The magnetization curve of a spin-(1, 3/2, 1, ½) Heisenberg strip with four sites, one triangle and one square per cell

Each cell n ∈ ℤ has spins aₙ, bₙ, cₙ and dₙ of lengths 1, 3/2, 1 and ½ (ħ = 1), and

H = H₀ − h Sᶻ_total, with H₀ = Σₙ [0.75 aₙ·bₙ + aₙ·cₙ + aₙ·dₙ + dₙ·aₙ₊₁ + bₙ·cₙ + 0.5 cₙ·aₙ₊₁].

Bound M, the ground state's Sᶻ per cell, for h ≥ 0.

Bounds on energies, M and h are rounded outwards (lower ones down, upper ones up). Widths come from the printed bounds.

Let e(h) be the ground-state energy per cell. At h = 3, the translates of

K = 0.75 a₁·b₁ + a₁·c₁ + a₁·d₁ + d₁·a₂ + b₁·c₁ + 0.5 c₁·a₂ − 2.25 aᶻ₁ − 0.75 aᶻ₂ − 3 bᶻ₁ − 3 cᶻ₁ − 3 dᶻ₁

add up to H. The lowest sectors of K begin at −9.004 for total Sᶻ = 1 (39 states), −9.189 for 2 (27), −9.106 for 3 (14) and −8.406 for 4 (5). So e(3) ≥ −9.189.

Below, L ≤ e comes in the same way from clusters of up to seven spins, with the best added operator that cancels between translates. These are separate certificates, which are not printed, and L(3) = −9.094 improves on the bound from K. A matrix-product state with ⟨H₀⟩ ≤ ε and magnetization m (both rounded safely) gives e ≤ U = ε − hm, rounded up. Reversing all spins shows that M ≥ 0 for h > 0. A ground state at h is a trial state at h′, so (h′ − h)M ≤ U(h) − L(h′), and the best h′ on each side gives the last column. A cluster certificate proves M = 4 for h > 5.247.

h | ε | m | U | L | proved M
0 | −4.6453 | 0 | −4.6453 | −4.752 | within ±0.74
0.5 | −4.3447 | 1 | −4.8447 | −5.011 | 0.18 to 1.29
1 | −4.3078 | 1.0372 | −5.345 | −5.509 | 0.66 to 1.58
1.5 | −3.6489 | 1.5625 | −5.9926 | −6.133 | 0.98 to 2.06
2 | −2.9652 | 2 | −6.9652 | −7.057 | 1.66 to 2.13
2.5 | −2.9652 | 2 | −7.9652 | −8.049 | 1.83 to 2.26
3 | −2.1758 | 2.2767 | −9.0059 | −9.094 | 1.94 to 2.66
3.5 | −1.0195 | 2.6329 | −10.2346 | −10.333 | 2.28 to 3.00
4 | 0.3325 | 2.9927 | −11.6383 | −11.733 | 2.61 to 3.27
4.5 | 1.6261 | 3.295 | −13.2014 | −13.269 | 2.93 to 3.60
5 | 3.2649 | 3.6396 | −14.9331 | −14.999 | 3.32 to 3.89
5.5 | 5.125 | 4 | −16.875 | −16.875 | 4

The trial states stay at m ≈ 2 (1/2 of saturation) from h = 2 to 2.5, but with U − L up to 0.0918 there, M is held only loosely. The trial state at h = 2 has, averaged over n, ⟨aᶻₙ⟩ = −0.701, ⟨bᶻₙ⟩ = 1.460, ⟨cᶻₙ⟩ = 0.808, ⟨dᶻₙ⟩ = 0.433, ⟨aₙ·bₙ⟩ = −1.498, ⟨aₙ·cₙ⟩ = −1.380, ⟨aₙ·dₙ⟩ = −0.596, ⟨dₙ·aₙ₊₁⟩ = −0.596, ⟨bₙ·cₙ⟩ = 1.294 and ⟨cₙ·aₙ₊₁⟩ = −1.129.

At h = 2.5, the rows 1.5 and 3 give (−6.133 + 7.9652)/1 ≤ M ≤ (−7.9652 + 9.094)/0.5. That interval depends on the cluster (a run of sites in the order a₁, b₁, c₁, d₁, a₂, …) as follows. The row a₁…a₂ beats the −9.189 of K on the same cluster, because K has only simple weights and no other added operator.

best of up to three clusters of each length, by the sum of both L | L(1.5) | L(3) | M(2.5) | width, as a part of saturation | time
a₁…a₂ | −6.352 | −9.18 | 1.61 to 2.43 | 21% | 0.4 s
d₁…a₃ | −6.334 | −9.163 | 1.63 to 2.40 | 19% | 1 s
first table (up to 7 spins) | −6.133 | −9.094 | 1.83 to 2.26 | 11% | 8 s

The rounded table can't prove an exactly flat plateau, but it limits how wide one can be. A state of magnetization M has ⟨H₀⟩ ≥ L + hM for every row of the first table. To be a ground state it must lie at or below every trial energy, which is possible only between the fields listed here for chosen values of M.

M | ⟨H₀⟩ ≥ | lowest h | highest h
0 | −4.752 | 0 | (−4.3447 + 4.752)/1 ≤ 0.41
1 | −4.509 | (−4.509 + 4.6453)/1 ≥ 0.13 | (−3.6489 + 4.509)/(1.5625 − 1) ≤ 1.53
2 | −3.049 | (−3.049 + 3.6489)/(2 − 1.5625) ≥ 1.37 | (−2.1758 + 3.049)/(2.2767 − 2) ≤ 3.16
3 | 0.267 | (0.267 + 1.0195)/(3 − 2.6329) ≥ 3.50 | (1.6261 − 0.267)/(3.295 − 3) ≤ 4.61